Ground-state bootstrap of two coupled Kerr oscillators with one- and three-photon driving

Bosonic modes a and b have, with no cut-off on the number of quanta,
  H = a†²a² − 2a†a + 0.25(a†³ + a³) + b†²b² − b†b + 0.25(b† + b) − 0.25(a†b + b†a).
Bound its lowest eigenvalue E₀ on both sides.

Bounds, including derived ones, are rounded outwards (lower ones down, upper ones up). Widths, growth factors and percentages come from the printed numbers.

Means are taken in a ground state, averaged over complex conjugation, so they are real. The equations of motion are
  [a, H] = 2a†a² + 0.75a†² − 2a − 0.25b
  [b, H] = 2b†b² − 0.25a − b + 0.25
Stationarity, ⟨[O, H]⟩ = 0, gives
  O = a: 2⟨a†a²⟩ + 0.75⟨a²⟩ − 2⟨a⟩ − 0.25⟨b⟩ = 0
  O = b: 2⟨b†b²⟩ − 0.25⟨a⟩ − ⟨b⟩ + 0.25 = 0
  O = a²: 4⟨a†a³⟩ + 1.5⟨a†a²⟩ − 2⟨a²⟩ − 0.5⟨ab⟩ + 1.5⟨a⟩ = 0
  O = a†b: −2⟨a†b†a²⟩ + 2⟨b†²ab⟩ − 0.75⟨a²b⟩ − 0.25⟨a†a⟩ + ⟨b†a⟩ + 0.25⟨b†b⟩ + 0.25⟨a⟩ = 0
  O = ab: 2⟨a†a²b⟩ + 2⟨b†ab²⟩ + 0.75⟨b†a²⟩ − 0.25⟨a²⟩ − 3⟨ab⟩ − 0.25⟨b²⟩ + 0.25⟨a⟩ = 0
No operator lowers the ground energy, so ⟨O†[H, O]⟩ ≥ 0:
  O = a: −2⟨a†²a²⟩ − 0.75⟨a³⟩ + 2⟨a†a⟩ + 0.25⟨b†a⟩ ≥ 0
  O = a†: 2⟨a†²a²⟩ + 0.75⟨a³⟩ + 2⟨a†a⟩ − 0.25⟨b†a⟩ − 2 ≥ 0
  O = b: −2⟨b†²b²⟩ + 0.25⟨b†a⟩ + ⟨b†b⟩ − 0.25⟨b⟩ ≥ 0
  O = b†: 2⟨b†²b²⟩ − 0.25⟨b†a⟩ + 3⟨b†b⟩ + 0.25⟨b⟩ − 1 ≥ 0
  O = a†a: −2.25⟨a³⟩ + 0.25⟨b†a⟩ ≥ 0
  O = a†b: 2⟨a†²b†a²b⟩ − 2⟨a†b†²ab²⟩ + 0.75⟨b†a³b⟩ + 0.25⟨a†b†a²⟩ + 3⟨a†b†ab⟩ − 0.25⟨b†²ab⟩ − 2⟨b†²b²⟩ − 0.25⟨a†ab⟩ + 0.25⟨b†a⟩ − ⟨b†b⟩ − 0.25⟨b⟩ ≥ 0

For a short certificate, H equals −5.2 + v†Gv, where the positive pivots of G's Gaussian elimination show that it is a sum of squares:
  v = (a², b†b, a†a, b, a, b†, a†, 1), G = [0.282, 0, 0, 0, 0.0118, 0, 0.25, −0.009; 0, 1, 0, −0.172, 0.096, 0.172, −0.096, −1.19; 0, 0, 0.718, 0.034, −0.0458, −0.034, 0.034, −1.56; 0, −0.172, 0.034, 0.3374, −0.227, 0, 0.0032, 0.2; 0.0118, 0.096, −0.0458, −0.227, 0.163, −0.0032, 0.009, −0.061; 0, 0.172, −0.034, 0, −0.0032, 0.0426, −0.023, −0.122; 0.25, −0.096, 0.034, 0.0032, 0.009, −0.023, 0.239, 0.027; −0.009, −1.19, −1.56, 0.2, −0.061, −0.122, 0.027, 4.9184], pivots ≈ 0.28, 1.0, 0.72, 0.31, 0.0086, 0.0082, 0.0044, 0.096
So E₀ ≥ −5.2. With squares only, the optimum has ⟨(a†a + b†b − 3)(a†a + b†b − 4)⟩ = −0.046, which no whole number of quanta allows. Imposing the sign of such products, near the mean numbers that diagonalization gives for the Kerr modes and their total, closes 0.22% of its distance from the best upper bound found below.

By themselves, squares O†O with O above degree 2 add nothing, since their leading terms can't cancel. They count in the rows that impose both ⟨O†O⟩ ≥ 0 and ⟨O†[H, O]⟩ ≥ 0, which do not use the products. The table has the least and greatest ⟨H⟩ that the constraints allow, for all O up to a degree, from exactly checked semidefinite duals. The width between them is relative to 1.01, the best upper bound's gain over the best coherent state, whose energy is about −2.827.

constraints | free moments | lower | upper | width | seconds
squares only | 37 | −4.5906 | none | — | 0.04
squares and such products | 37 | −4.5889 | none | — | 0.07
both, degree 2 | 55 | −4.590 | −0.985 | 3.6 | 0.1
both, degree 3 | 129 | −3.963 | −2.234 | 1.7 | 2
both, degree 4 | 241 | −3.8329788 | −3.482 | 0.35 | 26

A trial state with 30 oscillator states a mode gives E₀ ≤ −3.8329776. With constraints left out at degree 3, each bound's distance from the opposite end of the best interval, [−3.8329788, −3.8329776], grows by the factor in brackets:

restriction | lower | upper
O above degree 2 only annihilates | −4.185 (×2.7) | −1.148 (×1.7)
O above degree 2 has at most one creation operator | −4.167 (×2.6) | −1.280 (×1.6)
no O above degree 2 mixes modes | −3.997 (×1.3) | −1.961 (×1.2)
⟨O†[H, O]⟩ ≥ 0 only to degree 2, stationarity kept | −3.972 (×1.1) | −1.337 (×1.6)
⟨O†O⟩ only to degree 2 | −4.587 (×5.8) | −2.109 (×1.1)

With ⟨H⟩ at most the trial state's energy, the constraints bound other means, beside uncertified values.

mean of | certified at degree 3 | an optimum with squares only
a†a | [1.40, 1.97] | 2.10
b†b | [0.99, 1.29] | 1.13
a†²a² | [0.9, 2.4] | 2.39
a† + a | [−2.1, 0.4] | −0.39
a†² + a² | [−0.6, 2.0] | 0.16
a†b + b†a | [0.8, 2.2] | 1.47
a†b† + ab | [−0.8, 1.7] | 0.043
a†b†ab | [1.41, 2.33] | 2.31

The best coherent state, rounded to a = −1.2 and b = −0.9, gives E₀ ≤ −2.814. On the Fock states |1, 1⟩, |1, 2⟩, |2, 0⟩, |2, 1⟩, |2, 2⟩,
  H = [−3, 0.25√2, −0.25√2, 0, 0; 0.25√2, −2, 0, −0.5, 0; −0.25√2, 0, −2, 0.25, 0; 0, −0.5, 0.25, −3, 0.25√2; 0, 0, 0, 0.25√2, −2],
and the vector (−0.71, 0.52, −0.35, 1, −0.25) gives E₀ ≤ −3.43. The ratio ⟨a†²a²⟩/⟨a†a⟩² is in [0.23, 1.23], which doesn't decide between bunching and antibunching.